Three lower bounds compared for a hindered plane rotor

(a) A plane rotor has H = −d²/dθ² + V with V = cos θ + (1/5) cos 2θ − (1/2) cos 3θ, on 2π-periodic functions and in units of its rotational constant. E₀ is its lowest energy among states odd in θ. Bound E₀ by a solvable potential, by a factorization and by Temple's inequality.
(b) As in (a), with V = 2 cos θ + (1/5) cos 2θ − (1/2) cos 3θ.

Bounds are rounded outwards (lower ones down, upper ones up), and energy variances are rounded up. Gaps, percentages and ratios of misses come from the rounded numbers as printed.

(a) Writing ψ = f(θ) sin θ turns H into −∇² + V on f, where ∇²f = f″ + 2f′ cot θ, with weight sin²θ, and V gains the constant 1. With c = cos θ ∈ [−1, 1] and the constant 1 included, V = −2c³ + 2c²/5 + 5c/2 + 4/5.

Without V, level n is n(n + 2). Since
  V + 1/6 = −2c³ + 2c²/5 + 5c/2 + 29/30 = (c + 7/12)²(41/15 − 2c) + (79/2160 − c/120) ≥ 0
min–max gives E₀ ≥ −1/6.

For real W(θ), integrating ‖f′ + Wf‖² by parts gives H = A†A + U, with A = d/dθ + W and U = V + div W − W², where div W = W′ + 2W cot θ. As A†A ≥ 0, E₀ ≥ inf U, and a number lies under U if the difference can be written with no negative term. With W = (bc² + a) sin θ, U = b²c⁶ + (2ab − b²)c⁴ + (5b − 2)c³ + (a² − 2ab + 2/5)c² + (3a − 2b + 5/2)c + 4/5 − a², and inf U is largest near a = −0.429 and b = 0.465. For W = (12c²/25 − 11/25) sin θ,
  div W = 12c³/5 − 57c/25 and W² = −144c⁶/625 + 408c⁴/625 − 77c²/125 + 121/625
  U = 144c⁶/625 − 408c⁴/625 + 2c³/5 + 127c²/125 + 11c/50 + 379/625
  U − 29/50 = (c + 1)[(1331/3750)(c + 3/11)² + c²(1 − c)[(144/625)(c + 1)(1 − c) + 24/125] + 169c²/3750] ≥ 0
so E₀ ≥ 29/50 = 0.58.

Let E₁ be the next level in this sector. Without V, level n is n(n + 2). Since
  V + 1/6 = −2c³ + 2c²/5 + 5c/2 + 29/30 = (c + 7/12)²(41/15 − 2c) + (79/2160 − c/120) ≥ 0
min–max gives E₁ ≥ 3 − 1/6 = 17/6. If E₁ ≥ ρ, then (H − E₀)(H − ρ) ≥ 0, so a state of mean energy η < ρ and variance σ² gives Temple's bounds η − σ²/(ρ − η) ≤ E₀ ≤ η.

For f = 1 − c/3, (H − 1)f = 2c⁴/3 − 32c³/15 − 13c²/30 + 47c/30 − 1/5. Averaging over the normalized measure, ⟨cⁿ⁺²⟩/⟨cⁿ⟩ = (n + 1)/(n + 4) and odd moments vanish, so ⟨c²⟩ = 1/4, ⟨c⁴⟩ = 1/8, ⟨c⁶⟩ = 5/64 and ⟨c⁸⟩ = 7/128. Then
  ‖f‖² = ⟨c²/9 − 2c/3 + 1⟩ = 1/36 + 1 = 37/36
  (f, (H − 1)f) = ⟨−2c⁵/9 + 62c⁴/45 − 179c³/90 − 43c²/45 + 49c/30 − 1/5⟩ = 31/180 − 43/180 − 1/5 = −4/15
  ‖(H − 1)f‖² = ⟨4c⁸/9 − 128c⁷/45 + 298c⁶/75 + 886c⁵/225 − 2029c⁴/300 − 227c³/450 + 473c²/180 − 47c/75 + 1/25⟩ = 7/288 + 149/480 − 2029/2400 + 473/720 + 1/25 = 149/800
so η = 1 + (−4/15)/(37/36) = 137/185 and σ² = (149/800)/(37/36) − (48/185)² < 0.114. Thus E₀ ≥ 137/185 − 0.114/(17/6 − 137/185) > 0.686.

So 0.686 ≤ E₀ ≤ 0.741, a gap of 3.0% of the height above the bottom of the well (1.85). Numerically (uncertified) E₀ ≈ 0.7233. On the same scale the lower bounds −0.167, 0.580 and 0.686 miss it by 48%, 7.7% and 2.0%, and the upper by 0.96%. Here Temple's inequality comes 0.1433/0.0373 ≈ 3.8 times closer than the factorization.

(b) With c = cos θ ∈ [−1, 1] and the constant 1 included, V = −2c³ + 2c²/5 + 7c/2 + 4/5.

Without V, level n is n(n + 2). Since
  V + 4/5 = −2c³ + 2c²/5 + 7c/2 + 8/5 = (c + 7/10)²(16/5 − 2c) + 4/125 ≥ 0
min–max gives E₀ ≥ −4/5.

With W = (bc² + a) sin θ, U = b²c⁶ + (2ab − b²)c⁴ + (5b − 2)c³ + (a² − 2ab + 2/5)c² + (3a − 2b + 7/2)c + 4/5 − a², and inf U is largest near a = −0.661 and b = 0.462. For W = (12c²/25 − 17/25) sin θ,
  div W = 12c³/5 − 3c and W² = −144c⁶/625 + 552c⁴/625 − 697c²/625 + 289/625
  U = 144c⁶/625 − 552c⁴/625 + 2c³/5 + 947c²/625 + c/2 + 211/625
  U − 7/25 = (c + 1/6)²[(c + 1)[(1 − c)[(c + 1)(192/625 − 144c/625) + 204/625] + 46/75] + 167/6300] + (1/28)(c + 71/90)² ≥ 0
so E₀ ≥ 7/25 = 0.28.

Without V, level n is n(n + 2). Since
  V + 4/5 = −2c³ + 2c²/5 + 7c/2 + 8/5 = (c + 7/10)²(16/5 − 2c) + 4/125 ≥ 0
min–max gives E₁ ≥ 3 − 4/5 = 11/5.

For f = 1 − 2c/3 + c²/6, Hf = −c⁵/3 + 7c⁴/5 − 101c³/60 − 7c²/15 + 29c/30 + 7/15. Averaging over the normalized measure, ⟨cⁿ⁺²⟩/⟨cⁿ⟩ = (n + 1)/(n + 4) and odd moments vanish, so ⟨c²⟩ = 1/4, ⟨c⁴⟩ = 1/8, ⟨c⁶⟩ = 5/64, ⟨c⁸⟩ = 7/128 and ⟨c¹⁰⟩ = 21/512. Then
  ‖f‖² = ⟨c⁴/36 − 2c³/9 + 7c²/9 − 4c/3 + 1⟩ = 1/288 + 7/36 + 1 = 115/96
  (f, Hf) = ⟨−c⁷/18 + 41c⁶/90 − 557c⁵/360 + 22c⁴/9 − 109c³/90 − 31c²/30 + 59c/90 + 7/15⟩ = 41/1152 + 11/36 − 31/120 + 7/15 = 211/384
  ‖Hf‖² = ⟨c¹⁰/9 − 14c⁹/15 + 1387c⁸/450 − 1981c⁷/450 + 353c⁶/400 + 119c⁵/30 − 173c⁴/100 − 371c³/150 + 449c²/900 + 203c/225 + 49/225⟩ = 7/1536 + 9709/57600 + 353/5120 − 173/800 + 449/3600 + 49/225 = 84859/230400
so η = (211/384)/(115/96) = 211/460 and σ² = (84859/230400)/(115/96) − (211/460)² < 0.0971. Thus E₀ ≥ 211/460 − 0.0971/(11/5 − 211/460) > 0.402.

So 0.402 ≤ E₀ ≤ 0.459, a gap of 2.6% of the height above the bottom of the well (2.22). Numerically (uncertified) E₀ ≈ 0.4477. On the same scale the lower bounds −0.800, 0.280 and 0.402 miss it by 56%, 7.6% and 2.1%, and the upper by 0.51%. Here Temple's inequality comes 0.1677/0.0457 ≈ 3.7 times closer than the factorization.